The form factor and contact density of hydrogen with Debye screening, for l = 0

One particle moves in the 3D continuum with H = −½∇² + V, where V = −exp(−r/3)/r. Its lowest state with angular momentum l = 0 is ψ, with energy E₀. Enclose the form factor F = ⟨sin(qr)/(qr)⟩ at q = 1 and the contact density 2π|ψ(0)|², using trial functions that are exp(−κr) times a polynomial of n terms. Bounds are rounded outwards. Widths are taken from the printed bounds; other table entries, intermediate steps and diagnostics use unrounded values.

The bound τ is rounded up, except where it multiplies another number. The table's energies E and the margin after “within” are rounded up too.

The exponential is at most 1, so V ≥ −1/r, and the second l = 0 level is at least that Coulomb problem's, β = −1/8.

Take the radial trial function φ = g = exp(−r). Averages over the density g²r² are [rᵏ exp(−μr)] = 4(k + 2)!/(2 + μ)^(k + 3). Hφ = hg, with h = 1/r − 1/2 − exp(−r/3)/r. So E = [h] = 1 − 1/2 − 36/49 = −23/98 ≈ −0.23469, and [h²] = 2 − 1 + 1/4 − 24/7 + 36/49 + 3/2 = 11/196 ≈ 0.0561224, which before rounding leaves the variance σ² ≈ 0.0010412. By Temple and Eckart, φ's angle to ψ has tan θ ≤ τ = σ/(β − E) = 0.032268/0.10969 ≈ 0.2942.

Expanding ⟨ψ|A|φ⟩ about either state shows that their means differ by at most τ(Δ + Δ_ψ), where Δ and Δ_ψ are the standard deviations of A in φ and ψ. For A = sin(r)/(r), φ has ⟨A⟩ = 16/25 = 0.64 and ⟨A²⟩ = 1/2, so Δ = 0.3007. The gap limits ψ's spread: Aψ's excited part has the energy ½⟨A′²⟩, so Δ_ψ² ≤ ⟨A′²⟩/(2(β − E)) ≤ 1.068², as |A′| ≤ 1/2. So ⟨A⟩ ≤ 0.6400 + 0.2942×(0.3007 + 1.068) ≈ 1.043, and likewise ⟨A⟩ ≥ 0.237. Trivially, also ⟨A⟩ ≤ 1.

Schwinger's identity gives 2π|ψ(0)|² = ⟨V′⟩, so take A = V′ = (1/r² + 1/(3r)) exp(−r/3), which lies between 0 and 1/r² ≤ 8T by Hardy's inequality. For l = 0, the kinetic energy T obeys T/2 − 1/r ≥ −1, so T ≤ 2(H + 1). The error δ = φ − ψ cos θ has ‖δ‖² ≤ τ²/(1 + τ²) = 0.079642 and, by Temple, ⟨δ|H − E₀|δ⟩ = E − E₀ ≤ σ²/(β − E) = 0.009493. So ⟨δ|T|δ⟩ ≤ 2(0.00949 + 0.0796×0.7653) ≈ 0.141. In φ, ⟨A⟩ = 96/49 ≈ 1.959, and since √⟨A⟩ is a norm, cos θ √⟨A⟩ in ψ is within 1.07 of 1.400. That gives [0.11, 6.59] for 2π|ψ(0)|².

Each row takes the round κ with the least τ, in a range set by a numerical estimate of ⟨r⟩, with round coefficients up to n = 2 and Ritz vectors beyond, all evaluated in exact rationals. The times leave out the search:
n | κ | ms | E | σ | τ | F in φ | in ψ | ⟨V′⟩ in φ | in ψ
1 | 1 | 0.5 | −0.234693 | 0.0323 | 0.295 | 0.6400 | [0.23, 1.00] | 1.959 | [0.11, 6.59]
2 | 1 | 1 | −0.235589 | 0.0256 | 0.232 | 0.6300 | [0.313, 0.947] | 1.882 | [0.27, 5.19]
3 | 1 | 2 | −0.236829 | 0.00140 | 0.0126 | 0.5969 | [0.579, 0.615] | 1.754 | [1.63, 1.89]
4 | no smaller τ found | – | – | – | – | – | – | – | –
6 | 1 | 8 | −0.236832 | 0.000182 | 0.00163 | 0.5970 | [0.5947, 0.5993] | 1.753 | [1.737, 1.770]
8 | 1 | 20 | −0.236832 | 1.43×10⁻⁵ | 0.000129 | 0.59695 | [0.59677, 0.59714] | 1.7533 | [1.7519, 1.7546]
12 | 1 | 16 | −0.236832 | 1.64×10⁻⁷ | 1.47×10⁻⁶ | 0.5969535 | [0.5969514, 0.5969555] | 1.753252 | [1.753237, 1.753267]

The last intervals are 0.00069% and 0.0017% of their middles wide. Finite differences (uncertified) give F = 0.5970 and 2π|ψ(0)|² = 1.753, and the rest of the spectrum from 0, so β keeps 47% of the gap. The worked φ's true tan θ is 0.075, against 0.30. For F, the true Δ_ψ is 0.327, against the last row's bound of 1.06. The worked φ's own value at the origin would give 2.000, and its ⟨V′⟩ is 1.959.